A donor in a parabolic dot and a tilted magnetic field

The dot has frequency 1 along an axis at sin²θ = 0.5 to z, and 2 across it, and B = 1 lies along z. In effective atomic units and without spin, H = ½(p + A)² + 1.25x² + 2y² + 1.25z² − 1.5xz − 1/r, with A = (−½y, ½x, 0). Enclose E, the lowest level with even parity under inversion, in the 3D continuum.

Bounds, including intermediate ones, are rounded outwards (lower ones down, upper ones up). Gaps and percentages come from the printed numbers.

Expanded, H = H₀ − 1/r with H₀ = ½p² + 1.375x² + 2.125y² + 1.25z² − 1.5xz + ½L_z. Its normal modes have Ω⁶ − 10Ω⁴ + 26.5Ω² − 16 = 0, or Ω = 0.92596, 1.7539 and 2.4630. So its spectrum in the sector starts at E₀ ≈ 2.571.

By the diamagnetic inequality, 0.255(p + A)² − 1/r ≥ −0.5/0.51. The rest of H is at least 1.774, so E ≥ 0.793. Giving 0.255p² to the attraction puts its level n = 1 at −0.5/0.51. Then H₀ − 0.255p² has Ω⁶ − 5.155Ω⁴ + 6.2852Ω² − 1.4737 = 0, or Ω = 0.5544, 1.177 and 1.861, so it's at least 1.796. Together, E ≥ 0.815. From above, the trial function e^(−λr) with nℓ, m = 1s, 0 has ⟨H⟩ = 0.5λ² − λ + 4.75/λ², and λ = 2.1 gives E ≤ 1.183.

To prove E ≥ ε, show that H − ε has no negative eigenvalue. For a share t of the kinetic energy, write H − ε = [t(p² + λ²)/2 − 1/r] + W. The bracket is diagonal in the Sturmians, which are Coulomb functions with the common exponent λ and ⟨1/r⟩ = 1. Its entries are tλn − 1, with n = radial nodes + ℓ + 1, so only the first few are negative. If W ≥ 0, then W ≥ WP(PWP)⁻¹PW for any projector P (Aronszajn), and with P on a few Sturmians that leaves a finite matrix. For one function φ, with w = ⟨s, Wφ⟩ on each Sturmian s, the determinant changes sign, so that one negative eigenvalue is lifted, if ⟨φ, Wφ⟩ + Σw²/(tλn − 1) < 0. Sturmians left out of a table have w = 0.

Take t = 0.3605, λ = 2.5 and ε = 0.926. Then H₀ − 0.18025p² has Ω⁶ − 6.5753Ω⁴ + 10.759Ω² − 3.6815 = 0, or Ω = 0.6819, 1.366 and 2.060, so it's at least 2.0539. That is at least ε + tλ²/2 = 2.0525625, so W ≥ 0. For the single Sturmian φ with nℓ, m = 1s, 0, which L_z annihilates,
  Wφ = [1.59875/r − 4.051 + 1.375x² + 2.125y² + 1.25z² − 1.5xz]φ.
The table has each operator's element between s and φ at λ = 1. By scaling, w is their sum with the weights −4.051/2.5 = −1.6204, 1.375/2.5³ = 0.088, 2.125/2.5³ = 0.136, 1.25/2.5³ = 0.08 and −1.5/2.5³ = −0.096, plus 1.59875 for s = φ.
s (nℓ, m) | overlap | x² | y² | z² | xz | w | tλn − 1 | w²/(tλn − 1)
1s, 0 | 1 | 1 | 1 | 1 | 0 | 0.28235 | −0.09875 | −0.80731
2s, 0 | −√2/2 | −3√2/2 | −3√2/2 | −3√2/2 | 0 | 0.50091 | 0.8025 | 0.31266
3s, 0 | 0 | √3 | √3 | √3 | 0 | 0.52654 | 1.70375 | 0.16273
3d, 2 | 0 | 3/2 | −3/2 | 0 | 0 | −0.072000 | 1.70375 | 0.0030427
3d, 1 | 0 | 0 | 0 | 0 | −3/2 | 0.14400 | 1.70375 | 0.012171
3d, 0 | 0 | −√6/2 | −√6/2 | √6 | 0 | −0.078384 | 1.70375 | 0.0036062
3d, −1 | 0 | 0 | 0 | 0 | 3/2 | −0.14400 | 1.70375 | 0.012171
3d, −2 | 0 | 3/2 | −3/2 | 0 | 0 | −0.072000 | 1.70375 | 0.0030427
4s, 0 | 0 | −1/2 | −1/2 | −1/2 | 0 | −0.15200 | 2.605 | 0.0088691
4d, 2 | 0 | −√6/4 | √6/4 | 0 | 0 | 0.029394 | 2.605 | 3.32e-4
4d, 1 | 0 | 0 | 0 | 0 | √6/4 | −0.058788 | 2.605 | 0.00133
4d, 0 | 0 | 1/2 | 1/2 | −1 | 0 | 0.032000 | 2.605 | 3.93e-4
4d, −1 | 0 | 0 | 0 | 0 | −√6/4 | 0.058788 | 2.605 | 0.00133
4d, −2 | 0 | −√6/4 | √6/4 | 0 | 0 | 0.029394 | 2.605 | 3.32e-4
The last column and ⟨φ, Wφ⟩ = 0.28235 add up to −0.0030 < 0. That lifts the bracket's only negative entry, so E ≥ 0.926.

Now P takes all Sturmians with n ≤ N. The upper bound is Rayleigh–Ritz's in the same shells, with its own λ, and both are checked in interval arithmetic.
N | functions | λ | t | lower | upper | gap/binding | seconds, given λ
1 | 1 | 2.5 | 0.3605 | 0.927 | 1.19 | 0.16 | 0.05
2 | 2 | 3.5 | 0.2184 | 0.9336 | 1.018 | 0.052 | 0.06
3 | 8 | 3 | 0.2768 | 0.9393 | 0.960 | 0.013 | 0.09
5 | 29 | 3 | 0.2764 | 0.94176 | 0.9433 | 9.5e-4 | 0.1
7 | 72 | 4 | 0.1742 | 0.942029 | 0.942151 | 7.5e-5 | 0.3
10 | 190 | 6 | 0.08433 | 0.9420820 | 0.94208850 | 4.0e-6 | 1
14 | 504 | 6 | 0.084 | 0.942087943 | 0.942087959 | 9.8e-9 | 2
With E₀ ≈ 2.5714326496, the binding energy obeys 1.629344690 ≤ E₀ − E ≤ 1.629344707, and relative gaps use its lower end. The earlier lower bounds fall short of the best upper one by 9.2% (diamagnetic inequality), 7.8% (shared kinetic energy) and 0.99% (one-function projection).

Keeping only the lowest angular momenta, at N = 7 and the same λ, with t searched afresh:
max ℓ | its weight in ψ at N = 14 (uncertified) | lower | upper
0 | 0.9884 | 0.9398 | 0.982
2 | 0.0114 | 0.94197 | 0.9434
4 | 1.9e-4 | 0.942020 | 0.942182

The best Ritz function's moments (uncertified), with the first trial's in brackets, are ⟨1/r⟩ ≈ 1.86 (2.10), ⟨x²⟩ ≈ 0.229 (0.227), ⟨y²⟩ ≈ 0.185 (0.227), ⟨z²⟩ ≈ 0.235 (0.227), ⟨xz⟩ ≈ 0.0442 (0) and ⟨L_z⟩ ≈ −0.00429 (0).

Other levels, bounded the same way:
sector | level | lower | upper | level − E ≥ | ≤
odd ℓ | 1 | 2.5753 | 2.5755 | 1.6332 | 1.6335

Varying B:
B | E₀ | binding at least | at most
0.35 | 2.509 | 1.6119 | 1.6121
0.7 | 2.535 | 1.6193 | 1.6194
1 | 2.571 | 1.6293 | 1.6294
1.4 | 2.637 | 1.6472 | 1.6473